Raising a lower bound with cutting planes, one fixed square at a time: 4 electrons in 4 orbitals of triplet oxyallyl with its C2–C3 and C2–C4 bonds stretched to 2.25 Å

Triplet oxyallyl (C₃H₄O, SMILES O=C([CH2])[CH2], with its heavy atoms numbered from the left), with its C2–C3 and C2–C4 bonds stretched from 1.43 to 2.25 Å. We keep 4 electrons in 4 localized ROHF/6-31G* orbitals of the triplet, and freeze the other 26. Filled in the mean field: 1 = σ(C3–C2–C4). Half filled: 2 = p(C3), 3 = p(C4). Empty: 4 = σ*(C2–C3).

Let a_p and b_p remove an up and a down electron from orbital p, and E_pq = a_p†a_q + b_p†b_q. Then H = Σ h_pq E_pq + ½ Σ (pq|rs) (E_pq E_rs − δ_qr E_ps) is defined by these rounded integrals, with h_pq = h_qp and (pq|rs) = (qp|rs) = (rs|pq). Any others are set to zero. That can drop small repulsion integrals, apart from their mean field, which we add to h. With that and the rounding, this H is only a model of the active space. Energies are in millihartree.
h11 = −1316, h22 = −1113, h33 = −1113, h44 = −1022, h14 = 51, h23 = −3
(11|11) = 356, (11|22) = 294, (11|33) = 294, (11|44) = 362, (22|22) = 560, (22|33) = 133, (22|44) = 398, (33|33) = 560, (33|44) = 183, (44|44) = 488
(12|12) = 14, (13|13) = 14, (14|14) = 98, (24|24) = 21
(11|14) = 8, (22|14) = −122, (33|14) = 57, (44|14) = −31
(12|24) = −16, (13|34) = 4

E₀ is the lowest energy of this finite-basis H for N↑ = 3 up and N↓ = 1 down electrons. Write u_p = a_p†a_p and d_p = b_p†b_p for the occupations. ⟨H⟩ is linear in the moments, the expectation values of normal-ordered products, which make up the reduced density matrices (RDMs). As H is real, we can take the state to be real, so that a product and its adjoint have the same moment. Minimizing ⟨H⟩ over all values of the moments that meet a chosen set of necessary conditions is a semidefinite program, and gives a lower bound (the variational 2-RDM method, or bootstrap).

The N-representability conditions that we impose are:
- Sum rules: ⟨(N↑ − 3)X⟩ = ⟨(N↓ − 1)X⟩ = 0, where X is 1, a_p†a_q or b_p†b_q.
- Box bounds: a product of occupations has a moment between 0 and 1, and any other moment is within ±0.5.
- ⟨A†A⟩ ≥ 0 for each single operator A that is a product of one or two creators or annihilators.
- The square O†O has ⟨O†O⟩ ≥ 0 for every real combination O of the operators in a chosen basis, so that their moment matrix ⟨A†B⟩ is positive semidefinite. It has a block for each way of changing N↑ and N↓: a†a (with b†b and 1), a†b, b†a, aa, ba, bb, a†a†, a†b†, b†b†, a, b, a† and b†. Complete blocks give the P (pair), Q (hole pair) and G (particle–hole) conditions.

This H is small enough to diagonalize, so we do that first. To make a trial state, we take the main kets of the exact lowest state, and optimize and round their amplitudes. This trial state, which we don't normalize, gives an upper bound. In its kets, pq creates the singlet pair a_p†b_q† + a_q†b_p†, pp creates a_p†b_p†, and a lone p creates a_p†.
ψ = 100|11 2 3⟩ − 14|44 2 3⟩ − 8|12 3 4⟩ − 3|13 2 4⟩ + |14 2 3⟩
Its energy is U ≈ −3236.207, and its correlation energy, counted from its first ket, is 15.2. The orbitals hold 1.95, 1.00, 1.00 and 0.05 electrons. By the gap we mean U minus the lower bound, and by a gain or loss a rise or fall of the lower bound. We also solve with complete blocks beforehand, and use that bound and E₀ to judge our progress and decide when to stop.

We start with these operators in the basis:
Complete blocks: aa, ba, bb
The bound is then −3442.5.

Instead of enlarging the basis, we now add cutting planes: single conditions ⟨O†O⟩ ≥ 0, in which O has up to 4 terms with fixed coefficients. The most violated cut on a few operators is the lowest eigenvector of their moment matrix at the minimizer. We also try 1 − θ times that matrix plus θ times the trial state's, which favours an O that nearly annihilates ψ. The eigenvectors are scaled and rounded to integers.

If the square averages to −v at the minimizer and to s in ψ, then moving the minimizer a fraction v/(v + s) of the way to ψ satisfies the cut. So its gain has the ceiling gap × v/(v + s). At each step we search all the operators, in the basis or not, for small sets that give a violated cut, and shortlist up to ten by cheap estimates that use ψ. We make their cuts for θ = 0, 0.5, 0.8 and 0.95, and discard any that the minimizer satisfies. We try the rest by solving again, and keep the best. Those that we show or work through are picked afterwards: the winner, and a random sample that favours cuts from the same set. Choices are made before rounding, and ties or very near ties are broken arbitrarily. Gains, losses and computed bounds follow from the rounded gaps, so a very small gain or loss shows as zero. Moments, matrix entries, weights and other diagnostics are each rounded from unrounded values, so they can disagree in the last digits, or show as zero when small. Numbers are computed in floating point unless they are called proved. Proved bounds are rounded outwards, and the windows between them come from the printed numbers, as do percentages. By the minimizer we mean the optimal moments, taken near their analytic centre if they aren't unique.

Steps 1 to 7, showing only what we keep:
step | gap | θ | O | ⟨O†O⟩ | in ψ | ceiling | gain
1 | 206.3 | 0 | a1†a4 − u2 + u3 + b1†b4 | −2.9 | 0.05 | 203 | 145.1
2 | 61.2 | 0.5 | 4 a1†a4 − 2 d2 − u2 | −7.6 | 1.7 | 50 | 17.5
3 | 43.7 | 0.95 | 2 a1†b1 − a1†b4 | −1.3 | <0.01 | 44 | 9.5
4 | 34.2 | 0 | a1†b2 + a4†b2 | −0.30 | 0 | 34 | 9.4
5 | 24.81 | 0.8 | 6 a1†b4 − a4†b1 | −2.1 | 0.02 | 24.6 | 6.78
6 | 18.03 | 0 | a3†b1 − a3†b4 | −0.37 | 0 | 18.0 | 4.83
7 | 13.20 | 0 | a1†b1 − a3†b3 | −0.52 | <0.001 | 13.2 | 3.75

The dual solution is a certificate: it writes ⟨H⟩ as the bound plus nonnegative terms, such as weighted squares. A term's slack is its value in ψ, so the slacks add up to the gap and show where the bound, or ψ, falls short. In a tight certificate, an operator's square can therefore have a large weight only if the operator nearly annihilates ψ. A certificate's split into squares isn't unique, so squares that we quote in different places can come from different splits.

Step 8. The gap is 9.45. We try 8 cuts, and show 6.
Terms with most slack, taking at most one from each block: the square of a1†a4 − u2 + u3 + b1†b4 with weight 79 has 3.7; the square of b3a3 + 0.96 b4a4 + 0.83 b2a2 + 0.32 b1a1 + … with weight 74 has 2.5.
The minimizer has ⟨a2†a3⟩ = 0.28 (0.00 in ψ; coefficient −6 in ⟨H⟩, counting every term with this moment). For A = a2†a4† and B = a3†a4†,
⟨A†A⟩ = 1 − ⟨u2⟩ − ⟨u4⟩ + ⟨u2u4⟩ = 0
⟨A†B⟩ = −⟨a2†a3⟩ + ⟨u4a2†a3⟩ = −0.223, ⟨B†B⟩ = 1 − ⟨u3⟩ − ⟨u4⟩ + ⟨u3u4⟩ = 0
In ψ, these entries are 0; 0, 0.
θ | O | ⟨O†O⟩ | in ψ | ceiling | gain
0 | A + B | −0.45 | 0 | 9.5 | 1.33
0.95 | 2 a2†a3 − u1 + u3 | −1.9 | 0.05 | 9.2 | 1.38
0.95 | a2†a1 + a3†a1 | −1.0 | 0.01 | 9.4 | 1.43
0.5 | a2†b1 + a3†b1 | −0.55 | 0 | 9.5 | 1.38
0.8 | a1†a2† − a1†a3† | −0.45 | 0 | 9.5 | 1.33
0 | a2† + a3† | −0.52 | 0.007 | 9.3 | 1.54
We keep the square of a2† + a3†.

Step 9. The gap is 7.91. We try 9 cuts, and show 3.
Slack in each block or other part of the certificate, leaving out any that rounds to zero: cuts 4.0, ba 3.9.
The minimizer has ⟨a1†b1†b3a3⟩ = −0.06 (0.00 in ψ; coefficient 28 in ⟨H⟩) and ⟨d1⟩ = 0.91 (0.97 in ψ). For A = a1†b3 and B = a3†b1,
⟨A†A⟩ = ⟨d3⟩ − ⟨u1d3⟩ = 0
⟨A†B⟩ = −⟨a1†b1†b3a3⟩ = 0.059, ⟨B†B⟩ = ⟨d1⟩ − ⟨u3d1⟩ = 0
In ψ, these entries are 0; 0, 0.
θ | O | ⟨O†O⟩ | in ψ | ceiling | gain
0 | A − B | −0.12 | 0 | 7.9 | 0.82
0.5 | a2†b4 + a3†b1 | −0.36 | 0 | 7.9 | 0.04
0.8 | a2†b4 + a4†b2 | −0.021 | 0 | 7.9 | 0.67
We keep the square of a1†b3 − a3†b1. Since a1†b3 puts an electron into the nearly full σ(C3–C2–C4), it nearly annihilates ψ, and its square averages to about 0 there.

Step 10. The gap is 7.09. We try 9 cuts, and show 6.
Terms with most slack: the square of a1†a4 − u2 + u3 + b1†b4 with weight 79 has 3.7; the square of b4a4 + 0.91 b2a2 + 0.27 b1a1 + 0.24 b4a1 + … with weight 94 has 1.7.
The minimizer has ⟨a1†b2†b1a2⟩ = −0.13 (0.00 in ψ; coefficient 28 in ⟨H⟩). For A = a1†b1 and B = a2†b2,
⟨A†A⟩ = ⟨d1⟩ − ⟨u1d1⟩ = 0
⟨A†B⟩ = −⟨a1†b2†b1a2⟩ = 0.127, ⟨B†B⟩ = ⟨d2⟩ − ⟨u2d2⟩ = 0.02
In ψ, these entries are 0.0016; −0.0031, 0.006.
θ | O | ⟨O†O⟩ | in ψ | ceiling | gain
0 | A − B | −0.23 | 0.014 | 6.7 | 0.72
0.95 | 2A − B | −0.49 | 0.025 | 6.7 | 0.78
0 | a1†a2 + b1†b2 | −0.19 | 0.033 | 6.0 | 0.45
0.8 | a1†b2 − a2†b1 | −0.13 | 0 | 7.1 | 0.74
0.8 | a2†b4 + a3†b1 | −0.36 | 0 | 7.1 | 0.05
0 | a1†b2† + a2†b1† | −0.20 | 0.033 | 6.1 | 0.47
We keep the square of 2 a1†b1 − a2†b2.

Step 11. The gap is 6.31. We try 8 cuts, and show 4.
The minimizer has ⟨u4⟩ = 0.08 (0.03 in ψ) and ⟨u2a1†a4⟩ = −0.025 (−0.040 in ψ; coefficient −212 in ⟨H⟩). For A = a1†a2† and B = a2†a4†,
⟨A†A⟩ = 1 − ⟨u1⟩ − ⟨u2⟩ + ⟨u1u2⟩ = 0
⟨A†B⟩ = ⟨a1†a4⟩ − ⟨u2a1†a4⟩ = −0.028, ⟨B†B⟩ = 1 − ⟨u2⟩ − ⟨u4⟩ + ⟨u2u4⟩ = 0
In ψ, these entries are 0; 0, 0.
θ | O | ⟨O†O⟩ | in ψ | ceiling | gain
0 | A + B | −0.056 | 0 | 6.3 | 3.04
0.8 | a2†b4 + a4†b2 | −0.020 | 0 | 6.3 | 0.66
0.5 | a1†a3† − a3†a4† | −0.056 | 0 | 6.3 | 3.04
0.8 | 2 a2†b2† + a1†b1† | −0.22 | 0.019 | 5.8 | 0.51
We keep the square of a1†a2† + a2†a4†.

Step 12. The gap is 3.27. We try 6 cuts, and show 5.
Terms with most slack: the square of a1†a4 − u2 + u3 + b1†b4 with weight 29 has 1.3; the square of b2a2 − 0.34 b1a4 − 0.18 b4a4 + 0.08 b4a1 + … with weight 111 has 1.2; the square of a1†b4 − 0.17 a4†b1 with weight 424 has 0.29.
The minimizer has ⟨b1†b4⟩ = −0.018 (0.015 in ψ; coefficient 102 in ⟨H⟩). For A = a2†b1 and B = a2†b4,
⟨A†A⟩ = ⟨d1⟩ − ⟨u2d1⟩ = 0
⟨A†B⟩ = ⟨b1†b4⟩ − ⟨u2b1†b4⟩ = −0.038, ⟨B†B⟩ = ⟨d4⟩ − ⟨u2d4⟩ = 0.00
In ψ, these entries are 0; 0, 0.
θ | O | ⟨O†O⟩ | in ψ | ceiling | gain
0 | A + B | −0.076 | 0 | 3.3 | 1.72
0.8 | 2 a1†b2 − 2 a2†b1 − a2†b4 | −0.56 | 0 | 3.3 | 0.88
0.8 | a2†b4 + a3†b1 | −0.20 | 0 | 3.3 | 0.00
0 | a2†b4 + a4†b2 | −0.015 | 0 | 3.3 | 0.43
0.5 | a2†b1† − a2†b4† | −0.057 | 0.012 | 2.70 | 0.90
We keep the square of a2†b1 + a2†b4. Since a2†b4 takes an electron from the nearly empty σ*(C2–C3), it nearly annihilates ψ, and its square averages to about 0 there.

Step 13. The gap is 1.551. We try 10 cuts, and show 5.
Slack by part: single operators 0.02, cuts 0.48, ba 1.05.
Terms with most slack: the square of b2a2 − 0.54 b4a4 − 0.32 b1a4 − 0.18 b4a1 + … with weight 139 has 0.93; the square of a1†b4 − 0.17 a4†b1 with weight 297 has 0.21.
The minimizer has ⟨a1†b1†b2a2⟩ = −0.07 (0.00 in ψ; coefficient 28 in ⟨H⟩). For A = a1†b2 and B = a2†b1,
⟨A†A⟩ = ⟨d2⟩ − ⟨u1d2⟩ = 0
⟨A†B⟩ = −⟨a1†b1†b2a2⟩ = 0.066, ⟨B†B⟩ = ⟨d1⟩ − ⟨u2d1⟩ = 0
In ψ, these entries are 0; 0, 0.
θ | O | ⟨O†O⟩ | in ψ | ceiling | gain
0 | A − B | −0.13 | 0 | 1.55 | 0.800
0.95 | 2 a1†b2 − 2 a2†b1 − a3†b1 | −0.71 | 0 | 1.55 | 0.067
0.5 | 8 a1†b4 − a4†b1 | −0.15 | 0.014 | 1.42 | 0.304
0.8 | a2†b4 + a4†b2 | −0.0085 | 0 | 1.55 | 0.351
0.95 | 5 a2†b2† + a1†b1† | −0.59 | 0.019 | 1.50 | 0.636
We keep the square of a1†b2 − a2†b1.

Step 14. The gap is 0.751. We try 15 cuts, and show 6.
Slack by part: single operators 0.02, cuts 0.51, ba 0.22.
The minimizer has ⟨d4⟩ = 0.014 (0.019 in ψ) and ⟨u1d4⟩ = 0.0021 (0.0001 in ψ). For A = a1†b4 and B = a4†b1,
⟨A†A⟩ = ⟨d4⟩ − ⟨u1d4⟩ = 0.01215
⟨A†B⟩ = −⟨a1†b1†b4a4⟩ = 0.1179, ⟨B†B⟩ = ⟨d1⟩ − ⟨u4d1⟩ = 0.977
In ψ, these entries are 0.019055; 0.1361, 0.9722.
θ | O | ⟨O†O⟩ | in ψ | ceiling | gain
0 | 8A − B | −0.13 | 0.014 | 0.68 | 0.240
0.8 | 15A − 2B | −0.43 | 0.010 | 0.73 | 0.330
0.95 | 29A − 4B | −1.5 | <0.01 | 0.75 | 0.382
0 | a2†b4 + a3†b1 | −0.089 | 0 | 0.75 | 0.000
0.8 | 15 a1†b1† + 2 a4†b4† | −0.43 | 0.010 | 0.73 | 0.314
0.8 | 3 a4†b1† + a1†b4† | −0.011 | 0.0001 | 0.74 | 0.123
We keep the square of 29 a1†b4 − 4 a4†b1. To see why a1†b4 and a4†b1 go together, note that a1†b4|44 2 3⟩ = −a4†b1|11 2 3⟩. These kets have amplitudes −14 and 100 in ψ, so they cancel in a1†b4 − 0.14 a4†b1. Its square averages to 0 in ψ, against 0.019 for a1†b4 alone.

Step 15. The gap is 0.369. We try 13 cuts, and show 6.
Terms with most slack: the square of a1†b1 − 0.5 a2†b2 with weight 21 has 0.13; the square of a1†b1 − 0.5 a1†b4 with weight 126 has 0.11; the square of a1†b1 with weight 20 has 0.031.
For A = a1†b1 and B = a1†b4,
⟨A†A⟩ = ⟨d1⟩ − ⟨u1d1⟩ = 0
⟨A†B⟩ = ⟨b1†b4⟩ − ⟨u1b1†b4⟩ = 0.0053, ⟨B†B⟩ = ⟨d4⟩ − ⟨u1d4⟩ = 0.021
In ψ, these entries are 0.0015555; 0.005444, 0.01906.
θ | O | ⟨O†O⟩ | in ψ | ceiling | gain
0 | 4A − B | −0.021 | 0.0004 | 0.36 | 0.129
0.95 | 7A − 2B | −0.064 | 0 | 0.37 | 0.150
0.8 | a2†b4 + a3†b1 | −0.11 | 0 | 0.37 | 0.000
0.5 | 4 a1†b4† + a1†b1† | −0.021 | 0.0004 | 0.36 | 0.129
0.5 | 24 a1†b4† − a4†b4† | −0.58 | 0.002 | 0.37 | 0.149
0 | 2 a3†b3† + a2†b3† | −0.010 | 0.0062 | 0.228 | 0.014
We keep the square of 7 a1†b1 − 2 a1†b4.

Step 16. The gap is 0.219. We try 21 cuts, and show 6.
Slack by part: cuts 0.166, ba 0.053.
Terms with most slack: the square of a1†b1 − 0.5 a2†b2 with weight 20 has 0.12.
The minimizer has ⟨a2†b1†b4a3⟩ = 0.06 (0.00 in ψ; coefficient 0 in ⟨H⟩). For A = a2†b4 and B = a3†b1,
⟨A†A⟩ = ⟨d4⟩ − ⟨u2d4⟩ = 0
⟨A†B⟩ = −⟨a2†b1†b4a3⟩ = −0.056, ⟨B†B⟩ = ⟨d1⟩ − ⟨u3d1⟩ = 0
In ψ, these entries are 0; 0, 0.
θ | O | ⟨O†O⟩ | in ψ | ceiling | gain
0 | A + B | −0.11 | 0 | 0.219 | 0.000
0.5 | 3 a1†b1 − a1†b4 | −0.0014 | 0.00039 | 0.171 | 0.023
0 | 18 a1†b1 − a4†b1 | −0.050 | 0.076 | 0.087 | 0.011
0.8 | 5 a4†b4 + a2†b2 | −0.012 | 0.0009 | 0.204 | 0.045
0.8 | 10 a1†b4† + 3 a1†b1† | −0.0054 | 0.00039 | 0.204 | 0.008
0.8 | 7 a3†b3† + a2†b3† | −0.046 | 0.0062 | 0.193 | 0.019
We keep the square of 5 a4†b4 + a2†b2.

Step 17. The gap is 0.174. We try 20 cuts, and show 8.
The minimizer has ⟨a1†b2†b1a2⟩ = −0.004 (0.003 in ψ; coefficient 28 in ⟨H⟩). For A = a2†b1†, B = a1†b2† and C = a4†b2†,
⟨A†A⟩ = 1 − ⟨u2⟩ − ⟨d1⟩ + ⟨u2d1⟩ = 0.00638
⟨A†B⟩ = ⟨a1†b2†b1a2⟩ = −0.0043, ⟨B†B⟩ = 1 − ⟨u1⟩ − ⟨d2⟩ + ⟨u1d2⟩ = 0.0216
⟨A†C⟩ = ⟨a2†b1†b2a4⟩ = 0.0772, ⟨B†C⟩ = −⟨a1†a4⟩ + ⟨d2a1†a4⟩ = 0.055, ⟨C†C⟩ = 1 − ⟨u4⟩ − ⟨d2⟩ + ⟨u4d2⟩ = 0.971
In ψ, these entries are 0.006222; 0.00311, 0.0206; 0.077776, 0.04025, 0.9723.
θ | O | ⟨O†O⟩ | in ψ | ceiling | gain
0 | 9A + 4B − C | −0.31 | 0.31 | 0.087 | 0.051
0.5 | 11A + 2B − C | −0.28 | 0.072 | 0.138 | 0.096
0.8 | 12A + B − C | −0.15 | 0.016 | 0.157 | 0.111
0.95 | 37A − 3C + B | −0.29 | 0.012 | 0.167 | 0.018
0.5 | 3 a1†b1 − a1†b4 | −0.0014 | 0.00039 | 0.136 | 0.015
0.95 | a2†b4 + a3†b1 | −0.11 | 0 | 0.174 | 0.000
0.95 | 24 a1†b4† + 7 a1†b1† | −0.014 | 0.0004 | 0.169 | 0.004
0 | a2†b2† + a3†b2† | −0.0064 | 0.00087 | 0.153 | 0.018
We keep the square of 12 a2†b1† + a1†b2† − a4†b2†. Note that a2†b1†|12 3 4⟩ = −a4†b2†|11 2 3⟩. These kets have amplitudes −8 and 100 in ψ, so they cancel in a2†b1† − 0.08 a4†b2†. Its square averages to 0.000001 in ψ, against 0.0062 for a2†b1† alone.

With 17 cuts, the bound is −3236.270 and the gap is 0.063. We stop here to keep the program small. These are the cuts' weights in the final certificate, and what each is now worth:
step | gain when added | weight now | loss if removed now
1 | 145.1 | 0 | 0.000
2 | 17.5 | 0 | 0.000
3 | 9.5 | 0 | 0.000
4 | 9.4 | 81 | 3.23
5 | 6.78 | 0 | 0.000
6 | 4.83 | 111 | 4.26
7 | 3.75 | 13 | 0.961
8 | 1.54 | 3.0 | 1.556
9 | 0.82 | 14 | 0.919
10 | 0.78 | 0 | 0.000
11 | 3.04 | 159 | 5.37
12 | 1.72 | 66 | 2.739
13 | 0.800 | 11 | 0.848
14 | 0.382 | 0.77 | 0.573
15 | 0.150 | 4.7 | 0.244
16 | 0.045 | 0.65 | 0.002
17 | 0.111 | 0.87 | 0.111
Putting the cuts' terms into the basis instead (25 more operators), so that the solver can choose the coefficients, leaves a gap of 0.009.

For comparison, we can always take the most violated cut that we find, with θ = 0. That gives these cuts and gaps: a1†a4 − u2 + u3 + b1†b4 → 61.2; a1†a2 + a1†a3 + a4†a2 − b1†b2 → 60.5; 2 a1†a4 − u2 + a4†a1 − d2 → 49.0; 2 a3†a1 + a2†a1 + b1†b2 → 48.9; 2 a3†b1 + a1†b2 + a2†b1 → 47.7; a1†b1 − a1†b4 − a3†b2 → 47.6; 2 a2†b1 − a1†b3 + a2†b4 + a3†b1 → 47.4; 2 a1†b1 − a1†b4 − a3†b3 → 42.6; 2 a1†b1† + a3†b2† + a4†b1† → 41.7; 2 a3†a1 − a2†a1 − b1†b2 → 40.8. After as many cuts, the search above had 6.31.

Completing every block, which gives all of P, Q and G, would leave a gap of 0.009. Adding the T1 and T2 conditions as well, ⟨O†O + OO†⟩ ≥ 0 for every cubic O, would leave 0.009.

The sum-of-squares certificate for the conditions that we chose, rounded to rational numbers and verified in exact arithmetic, proves E₀ ≥ −3236.270.

With the trial state, we have proved −3236.270 ≤ E₀ ≤ −3236.206, a window of 0.064, or 0.42% of ψ's correlation energy. Our earlier diagonalization gave E₀ ≈ −3236.215, so the lower bound is off by 0.055 and the upper by 0.009.